Lehmann's bounds on two ³A₁ levels of H₅³⁺ (fan of three triangles, R = 3 bohr)

Two electrons move in the continuum around fixed nuclei: H(2), H(3), H(4) and H(5) follow each other at steps of 60° on a circle of radius R about H(1), where R = 3. In atomic units Ĥ = h₁ + h₂ + 1/r₁₂, with h = −∇²/2 − 1/r_H(1) − 1/r_H(2) − 1/r_H(3) − 1/r_H(4) − 1/r_H(5). Energies omit the nuclear repulsion, 7·1/3 + 2·1/5.196 + 1/6 ≈ 2.885. The point group is C2v, with H(1) at (0, 0, −1.04), H(2) at (0, 3.00, −1.04) and H(3) at (0, 1.50, 1.56) and the others placed by symmetry. In the sector ³A₁ (totally symmetric), the levels are E₀ ≤ E₁ ≤ …, with each multiplet counted once. Enclose the lowest few together.

Energy bounds are rounded outwards (lower ones and ρ down, upper ones up), and certified gaps are rounded up. The height above E₀ and its percentage come from the printed bounds.

The states of h below −0.541 are counted by the eigenvalues above 1 of its Birman–Schwinger kernel. Expanding that in 1425 Sturmians, with a bound on the rest, shows that eigenvalue number 31 is at most 0.989, so there are only 30: 13×a₁ + 8×b₂ + 6×b₁ + 3×a₂. Gaussian orbitals |i⟩ approximate those, and 4×a₁ + 2×b₂ + a₂ + b₁ more allow for correlation. Bounds on their residuals prove h ≥ Σ eᵢ|i⟩⟨i| − 0.541(1 − P), where P projects on all 38. These are the main ones used below, with their radius about the centre of charge, their mean inverse distance from each kind of centre (which shows where they sit) and their e:

orbital | √⟨r²⟩ | ⟨1/r_H(1)⟩ | ⟨1/r_H(2)⟩ | ⟨1/r_H(3)⟩ | e
1a₁ | 1.93 | 0.75 | 0.33 | 0.49 | −1.9413
1b₂ | 2.72 | 0.38 | 0.43 | 0.52 | −1.6633
2a₁ | 2.32 | 0.67 | 0.30 | 0.57 | −1.6183
3a₁ | 3.21 | 0.47 | 0.60 | 0.29 | −1.4315
2b₂ | 3.1 | 0.34 | 0.47 | 0.53 | −1.3957
4a₁ | 3.4 | 0.41 | 0.27 | 0.34 | −1.0332
5a₁ | 3.5 | 0.39 | 0.25 | 0.34 | −0.9289
6a₁ | 3.8 | 0.29 | 0.30 | 0.35 | −0.9210

Without repulsion a configuration has its bare energy, the sum of its e. A state with an electron outside P is only known to lie above −1.9413 − 0.541 = −2.4823, a ceiling on every bound from these orbitals. Bazley's projection restores part of the repulsion: by Cauchy–Schwarz, 1/r₁₂ is at least the operator that is (Q r₁₂ Q)⁻¹ on a set Q of configurations and 0 elsewhere, so that replacement lowers every level.

Alone in Q, a configuration is lifted by 1/⟨r₁₂⟩, which is less than its true ⟨1/r₁₂⟩, while the others stay at their bare energies. The lowest few are:

sector | configuration | bare | ⟨r₁₂⟩ | bare + 1/⟨r₁₂⟩ | ⟨1/r₁₂⟩
³A₁ | 1a₁ 2a₁ | −1.9413 − 1.6183 = −3.5596 | 3.268 | −3.25 | 0.345
³A₁ | 1a₁ 3a₁ | −1.9413 − 1.4315 = −3.3728 | 3.564 | −3.09 | 0.317
³A₁ | 1b₂ 2b₂ | −1.6633 − 1.3957 = −3.0590 | 4.158 | −2.82 | 0.281
³A₁ | 2a₁ 3a₁ | −1.6183 − 1.4315 = −3.0498 | 3.809 | −2.79 | 0.302
³A₁ | 1a₁ 4a₁ | −1.9413 − 1.0332 = −2.9745 | 3.628 | −2.70 | 0.324
³A₁ | 1a₁ 5a₁ | −1.9413 − 0.9289 = −2.8702 | 3.727 | −2.60 | 0.312
³A₁ | 1a₁ 6a₁ | −1.9413 − 0.9210 = −2.8623 | 4.009 | −2.61 | 0.293

That projection supplies a ρ ≤ Eₙ. Take the lowest n Ritz functions ψ of K correlated Gaussians, with upper bounds λ and residuals r = (Ĥ − λ)ψ. If their matrix of (Ĥ − x)(Ĥ − ρ) has k negative eigenvalues, then at least k levels lie between x and ρ, so Eₙ₋ₖ > x. That is Lehmann's bound. Even with half its kinetic energy, h is certified to stay above −2.7. So with T the electrons' kinetic energy and any s > 0, Ĥ + c ≥ (T + s)/2 for c = 5.4 + s/2. Dividing the product by Ĥ + c gives a weighted bound, in which (ρ + c)μ takes the place of ‖r‖² when x is near λ, for a certified μ ≥ 2⟨r|(T + s)⁻¹|r⟩. For comparison, "one by one" estimates the gap from applying that to single functions from the top down, each taking as its ρ the better of the result for the level above and Bazley's bound on it.

³A₁ has 17·16/2 (a₁⊗a₁) + 10·9/2 (b₂⊗b₂) + 7·6/2 (b₁⊗b₁) + 4·3/2 (a₂⊗a₂) = 208 configurations. With Q made from the lowest orbitals:

orbitals | size of Q | E₀ ≥ | E₁ ≥ | E₂ ≥
3 | 1 | −3.3728 | −3.2537 | −3.0590
4 | 3 | −3.2532 | −3.0901 | −3.0590
6 | 4 | −3.2517 | −3.0897 | −2.9745
9 | 9 | −3.2446 | −3.0858 | −2.8702
13 | 25 | −3.2413 | −3.0843 | −2.8178
30 | 124 | −3.2386 | −3.0793 | −2.8129
34 | 168 | −3.2373 | −3.0777 | −2.8115
38 | 208 | −3.2356 | −3.0768 | −2.8112

Take n = 2, ρ = −2.812, s = 1 and c = 5.9. In brackets is each Ritz value's gap to its weighted lower bound, with both rounded outwards:

K | λ₀ | λ₁ | seconds
8 | −3.194 (0.610) | −3.025 (0.576) | 0.2
16 | −3.215 (0.161) | −3.051 (0.307) | 0.4
32 | −3.223 (0.059) | −3.062 (0.106) | 1.1
64 | −3.2266 (0.0156) | −3.065 (0.026) | 3.4
128 | −3.2274 (0.0028) | −3.0666 (0.0048) | 15
256 | −3.22754 (0.00041) | −3.06673 (0.00070) | 64

At K = 256, the certified gaps compare with the estimates from the matrix's diagonal alone:

level | ‖r‖²/(ρ − λ) | unweighted gap | μ(ρ + c)/(ρ − λ) | weighted gap | one by one
E₀ | 0.0329/0.41554 ≈ 0.079 | 0.080 | 5.35×10⁻⁵·3.088/0.41554 ≈ 0.00040 | 0.00041 | 0.00095
E₁ | 0.0382/0.25473 ≈ 0.15 | 0.16 | 5.64×10⁻⁵·3.088/0.25473 ≈ 0.00068 | 0.00070 | 0.00068

level | leading configurations (uncertified) | best enclosure | height above E₀
E₀ | 1a₁ 2a₁ 96% | [−3.22795, −3.22754] | —
E₁ | 1a₁ 3a₁ 95% | [−3.06743, −3.06673] | [0.16011, 0.16122] (±0.35%)